Is there a gap in a weighted Fredkin chain?

Each site of an infinite chain has the states |u⟩, |d⟩, and H = Σhᵢ, where hᵢ acts on 3 consecutive sites as P₁ + 2P₂ + P₃, with orthogonal projectors on
P₁: |udu⟩ − |uud⟩
P₂: 2|dud⟩ − 3|udd⟩
P₃: the span of |duu⟩, |ddu⟩
Bound Δ, the infimum of the positive spectrum over all finite defects and domain walls between zero-energy states.

All bounds are rounded outwards (lower ones down, upper ones up). The percentage width comes from the printed bounds, as does the percentage after “at least”, which is rounded down.

The moves conserve the count N(d). Up to period 3, the repeating patterns on which no term acts are u and d.

Upper bounds. H maps a finite defect in such patterns only to other shapes and positions of it, and any positive level among these is at least Δ (z is the Bloch phase per step, tried at ±1). A search of hundreds of defects for low levels gave these examples:
- …ddd uuu… cannot move. On it H = 2.
- …ddd u ddd… only hops, in steps of 1. On it 13H = 39 − 12z − 12z⁻¹. At z = 1 this is 15/13.
- …uuu d uuu… only hops, in steps of 1. On it 2H = 4 − z − z⁻¹. At z = 1 this is 1.
- …uuu dudddddu ddd… reaches more than 1000 shapes. Keeping 3, 10, 40, 200, 1000 of them, always adding the narrowest neighbour (widths up to 8, 8, 8, 9, 11), and minimizing ⟨H²⟩/⟨H⟩, which ignores zero modes, gives Δ ≤ 4.09, 0.812, 0.7374, 0.7369, 0.7369.

On 4 sites, h₁+h₂ splits the strings on which it acts into connected classes:
uuud uudu uduu: [[1,−1,0], [−1,2,−1], [0,−1,3]]/2, characteristic polynomial (x − 1)(4x² − 8x + 1), eigenvalues (2 − √3)/2, 1, (2 + √3)/2
uudd udud: [[49,−37], [−37,29]]/26, characteristic polynomial 13x² − 39x + 1, eigenvalues (39 − √1469)/26, (39 + √1469)/26
uddu duud dudu: [[62,0,−24], [0,39,−13], [−24,−13,29]]/26, characteristic polynomial 26x³ − 130x² + 177x − 55, eigenvalues 0.441, 1.65, 2.91
uddd dudd ddud: [[18,−12,0], [−12,26,−12], [0,−12,21]]/13, characteristic polynomial 169x³ − 845x² + 1104x − 324, eigenvalues 0.414, 1.50, 3.08
duuu (and 1 more with this spectrum): 1
dduu: 2

On 5 sites, h₁+h₂+h₃ has these lowest classes:
uuuud uuudu uuduu uduuu: [[1,−1,0,0], [−1,2,−1,0], [0,−1,4,−1], [0,0,−1,3]]/2, characteristic polynomial (x − 1)(2x³ − 8x² + 8x − 1), eigenvalues 0.145, 1, 1.40, 2.45
uuudd uudud uuddu uduud ududu: [[49,−37,0,0,0], [−37,42,0,−13,0], [0,0,75,0,−37], [0,−13,0,52,−13], [0,0,−37,−13,42]]/26, eigenvalues 0.219, 0.596, 2.06, 3.27, …
uuddd ududd uddud duudd dudud: [[49,−37,0,0,0], [−37,65,−24,0,0], [0,−24,78,0,−24], [0,0,0,75,−37], [0,0,−24,−37,45]]/26, eigenvalues 0.373, 0.750, 2.70, 3.77, …
udduu duuud duudu duduu: [[88,0,0,−24], [0,39,−13,0], [0,−13,52,−13], [−24,0,−13,55]]/26, characteristic polynomial 52x⁴ − 468x³ + 1459x² − 1871x + 836, eigenvalues 1.06, 1.58, 2.46, 3.90
udddu duddu dduud ddudu: [[62,−24,0,0], [−24,78,0,−24], [0,0,65,−13], [0,−24,−13,55]]/26, characteristic polynomial 338x⁴ − 3380x³ + 11945x² − 17594x + 9015, eigenvalues 1.17, 2.06, 2.76, 4.01
udddd duddd ddudd dddud: [[18,−12,0,0], [−12,26,−12,0], [0,−12,39,−12], [0,0,−12,21]]/13, characteristic polynomial 169x⁴ − 1352x³ + 3495x² − 3348x + 972, eigenvalues 0.518, 1.20, 2.37, 3.91
duuuu (and 1 more with this spectrum): 1

A short certificate, checked exactly, is M = 0.42{h₁,h₂} + 0.27{h₂,h₃} + 0.31{h₃,h₄} + 0.65{h₁,h₃} + 0.35{h₂,h₄} + {h₁,h₄} + ΣᵢΣ_P aᵢ(P) g(P) Pᵢ ≥ 0, where h = Σg(P) P:
projector | g | a₁, a₂, a₃, a₄ | g − Σa
P₁ | 1 | −0.3, 0.4, 0.4, 0.11 | 0.39
P₂ | 2 | 0.35, 0.68, 0.47, 0.11 | 0.39
P₃ | 1 | 0.01, 0.05, 0.4, 0.15 | 0.39
The anticommutators have total weight 1 at each distance up to 3, as in H², and farther terms commute and have products ≥ 0. So the translates of M add up to at most H² − 0.39H, and Δ ≥ 0.39.

Lower bounds. Let εₘ be the least nonzero level of m consecutive terms with open ends. Terms more than 2 apart commute, so their products are ≥ 0, and ‖h‖ ≤ 2. Squaring the block and adding its translates, as Knabe did, then gives Δ ≥ (mεₘ − 2² × 2)/(m − 2), which no length below makes positive. More flexibly, a semidefinite program makes Σᵢⱼhᵢhⱼ/(m − |i − j|) − γΣhᵢ/m + Y⊗1 − 1⊗Y ≥ 0 on the block, where Y acts on the excited states of m − 1 terms, within each class of strings that they connect. Over all translates Y cancels and only distant products are missing, so H² ≥ γH and Δ ≥ γ.
m | largest matrix | εₘ ≥ | in the class of | unknowns in Y | γ | seconds
3 | 5 | 0.1453 | uuuud | 24 | 0.161 | 0.05
4 | 9 | 0.1463 | uuuuud | 74 | 0.668 | 0.07
5 | 14 | 0.1464 | uuuuuud | 230 | 0.695 | 0.1
6 | 28 | 0.1464 | uuuuuuud | 762 | 0.7310 | 0.4
7 | 48 | 0.1464 | uuuuuuuud | 2576 | 0.7357 | 5
8 | 90 | 0.1464 | uuuuuuuuud | – | not run | 0.08
9 | 165 | 0.1464 | uuuuuuuuuud | – | not run | 0.2

What mattered at m = 6. Each version of that inequality is limited by a worst block state (uncertified), whose products at distance 0, 1, … add up to about the best γ, in units of its energy. With Y = 0 it has ≈0, <1, 4, 64, 14, 18% of its energy on successive terms, whereas Y forces equal shares.
version | % of its energy in the leading parts of h | products by distance | γ
Y = 0 | P₁: 70, P₂: 16, P₃: 14 | 1.156, −0.649, −0.558, 0.026, 0.002, 0.0002 | none
no products beyond distance 2 | P₂: 71, P₁: 18, P₃: 11 | 1.712, −1.141, −0.244 | 0.326
full | P₂: 71, P₁: 15, P₃: 14 | 1.709, −1.160, −0.175, 0.310, 0.018, 0.028 | 0.7310

So 0.7357 ≤ Δ ≤ 0.7369, a width of 0.16% of the upper bound. The level ε₉ ≤ 0.1465, with ≈0, ≈0, ≈0, ≈0, ≈0, <1, 5, 57, 38% of its energy on successive terms, lies at least 80% below Δ: the ends put it inside the bulk gap.